23 free fermions in a floor plan of ten rectangles

· A B · ·
C D E · ·
F · G H I
J · · · ·

The lettered columns are 2, 2, 2, 1 and 3 wide, and the rows, from the top, 2, 1, 1 and 2 high. Spinless fermions fill the lowest 23 levels λₙ of the continuum −∇² in their union, which has hard walls. Bound each level and the total energy. Is Weyl's two-term formula a bound?

Bounds are rounded outwards (lower ones down, upper ones up). Gaps and percentages come from the printed numbers.

With area 26, the Li–Yau bound on the sum is 2π×23²/26 ≥ 127.8. Cutting the region into rectangles, and freeing each side that isn't entirely wall, lowers every level. A rectangle's levels are π² times the sum of (half-waves/length)² along x and y:

piece | size | hard on | levels/π²
ABDE | 4×3 | right, top | (1/8)² + (1/6)² = 25/576; (3/8)² + (1/6)² = 97/576; (1/8)² + (1/2)² = 17/64; (3/8)² + (1/2)² = 25/64; (5/8)² + (1/6)² = 241/576; (5/8)² + (1/2)² = 41/64; (1/8)² + (5/6)² = 409/576; (7/8)² + (1/6)² = 457/576; (3/8)² + (5/6)² = 481/576; (7/8)² + (1/2)² = 65/64; (5/8)² + (5/6)² = 625/576; (9/8)² + (1/6)² = 745/576; too high: (1/8)² + (7/6)² = 793/576
C | 2×1 | left, top | (1/4)² + (1/2)² = 5/16; (3/4)² + (1/2)² = 13/16; too high: (5/4)² + (1/2)² = 29/16
FJ | 2×3 | left, right, bottom | (1/2)² + (1/6)² = 5/18; (1/2)² + (1/2)² = 1/2; (1/2)² + (5/6)² = 17/18; 1 + (1/6)² = 37/36; 1 + (1/2)² = 5/4; too high: (1/2)² + (7/6)² = 29/18
G | 2×1 | left, bottom | (1/4)² + (1/2)² = 5/16; (3/4)² + (1/2)² = 13/16; too high: (5/4)² + (1/2)² = 29/16
HI | 4×1 | right, bottom, top | (1/8)² + 1 = 65/64; (3/8)² + 1 = 73/64; too high: (5/8)² + 1 = 89/64

Hard partitions raise every level:

piece | size | levels/π²
ABDE | 4×3 | (1/4)² + (1/3)² = 25/144; (1/2)² + (1/3)² = 13/36; (1/4)² + (2/3)² = 73/144; (3/4)² + (1/3)² = 97/144; (1/2)² + (2/3)² = 25/36; (3/4)² + (2/3)² = 145/144; (1/4)² + 1 = 17/16; 1 + (1/3)² = 10/9; (1/2)² + 1 = 5/4; 1 + (2/3)² = 13/9; (3/4)² + 1 = 25/16; (5/4)² + (1/3)² = 241/144; too high: (1/4)² + (4/3)² = 265/144
CFJ | 2×4 | (1/2)² + (1/4)² = 5/16; (1/2)² + (1/2)² = 1/2; (1/2)² + (3/4)² = 13/16; 1 + (1/4)² = 17/16; (1/2)² + 1 = 5/4; 1 + (1/2)² = 5/4; 1 + (3/4)² = 25/16; too high: (1/2)² + (5/4)² = 29/16
GHI | 6×1 | (1/6)² + 1 = 37/36; (1/3)² + 1 = 10/9; (1/2)² + 1 = 5/4; (2/3)² + 1 = 13/9; too high: (5/6)² + 1 = 61/36

Crouzeix–Raviart levels μₙ on triangles of diameter at most h give 1/λₙ ≤ 1/μₙ + (0.1893h)² (Liu). This proves λ₂₅ ≥ 16.8, which lets the Lehmann–Goerisch method turn 24 piecewise polynomial Ritz functions into lower bounds. Level by level, there are four lower bounds and two upper ones:

n | ≥ cut | ≥ enclosing 10×6 box | ≥ Liu | ≥ Lehmann | ≤ Ritz | ≤ partitioned
1 | 0.42 | 0.37 | 1.56 | 1.56888 | 1.56890 | 1.72
2 | 1.66 | 0.66 | 3.02 | 3.03979 | 3.03981 | 3.09
3 | 2.62 | 1.16 | 3.18 | 3.20128 | 3.20129 | 3.57
4 | 2.74 | 1.19 | 4.11 | 4.14709 | 4.14711 | 4.94
5 | 3.08 | 1.49 | 4.76 | 4.80310 | 4.80311 | 5.01
6 | 3.08 | 1.85 | 5.59 | 5.64095 | 5.64097 | 6.65
7 | 3.85 | 1.98 | 6.33 | 6.39795 | 6.39798 | 6.86
8 | 4.12 | 2.56 | 7.31 | 7.38407 | 7.38410 | 8.02
9 | 4.93 | 2.67 | 7.73 | 7.81517 | 7.81519 | 9.94
10 | 6.32 | 2.74 | 9.08 | 9.21329 | 9.21339 | 10.15
11 | 7.00 | 2.86 | 9.38 | 9.52474 | 9.52486 | 10.49
12 | 7.83 | 3.35 | 10.11 | 10.23279 | 10.23289 | 10.49
13 | 8.01 | 3.56 | 10.37 | 10.48892 | 10.48900 | 10.97
14 | 8.01 | 3.82 | 10.63 | 10.75352 | 10.75362 | 10.97
15 | 8.24 | 4.04 | 11.11 | 11.25254 | 11.25265 | 12.34
16 | 9.32 | 4.48 | 11.47 | 11.62698 | 11.62711 | 12.34
17 | 10.02 | 4.64 | 12.16 | 12.32175 | 12.32188 | 12.34
18 | 10.02 | 4.78 | 12.18 | 12.33696 | 12.33703 | 12.34
19 | 10.14 | 4.93 | 12.29 | 12.45560 | 12.45577 | 14.26
20 | 10.70 | 5.11 | 13.43 | 13.64389 | 13.64432 | 14.26
21 | 11.25 | 5.27 | 13.91 | 14.12389 | 14.12431 | 15.43
22 | 12.33 | 5.93 | 14.79 | 15.03803 | 15.03933 | 15.43
23 | 12.76 | 5.96 | 15.38 | 15.61925 | 15.62038 | 16.52

Below, bracketing sums the cut and partitioned columns, and the finer Liu row and the last row sum theirs. The other rows are separate runs. Rows with a polynomial degree use Lehmann–Goerisch and Ritz, on meshes that are plain or graded towards the re-entrant corners. Liu's totals are compared with the last upper bound.

method | size | total ≥ | total ≤ | gap/upper | time
bracketing | 5 and 3 pieces | 158 | 229 | 31% | –
Liu, h = 0.56 | 564 edges | 179.0 | – | 16% | 90 ms
Liu, h = 0.14 | 9456 edges | 209.8 | – | 1.3% | 1.3 s
degree 2 | 165 functions | no bound, as Ritz value 24 is 18.26 | 223.8 | – | 10 ms
degree 3 | 397 functions | 205.1 | 213.7 | 4.0% | 40 ms
degree 3, graded | 841 functions | 208.8 | 213.2 | 2.1% | 60 ms
degree 5, graded | 3681 functions | 212.6304 | 212.6350 | 0.0022% | 0.3 s

With perimeter 34, Weyl's (26λ − 34√λ)/(4π) = n − 1/2 gives 2.17, 2.98, 3.74, 4.45, 5.14, 5.81, 6.47, 7.11, 7.75, 8.38, 9.00, 9.61, 10.2, 10.8, 11.4, 12.0, 12.6, 13.2, 13.8, 14.4, 15.0, 15.5, 16.1. It is over 0.6% too high for n = 1, 3, 4, 5, 6, 7, 15, 16, 17, 18, 19, 20, 21, 22 and 23 and over 0.6% too low for n = 2, 8, 9, 10, 11, 12 and 13, so it bounds the levels from neither side. Its total is 218.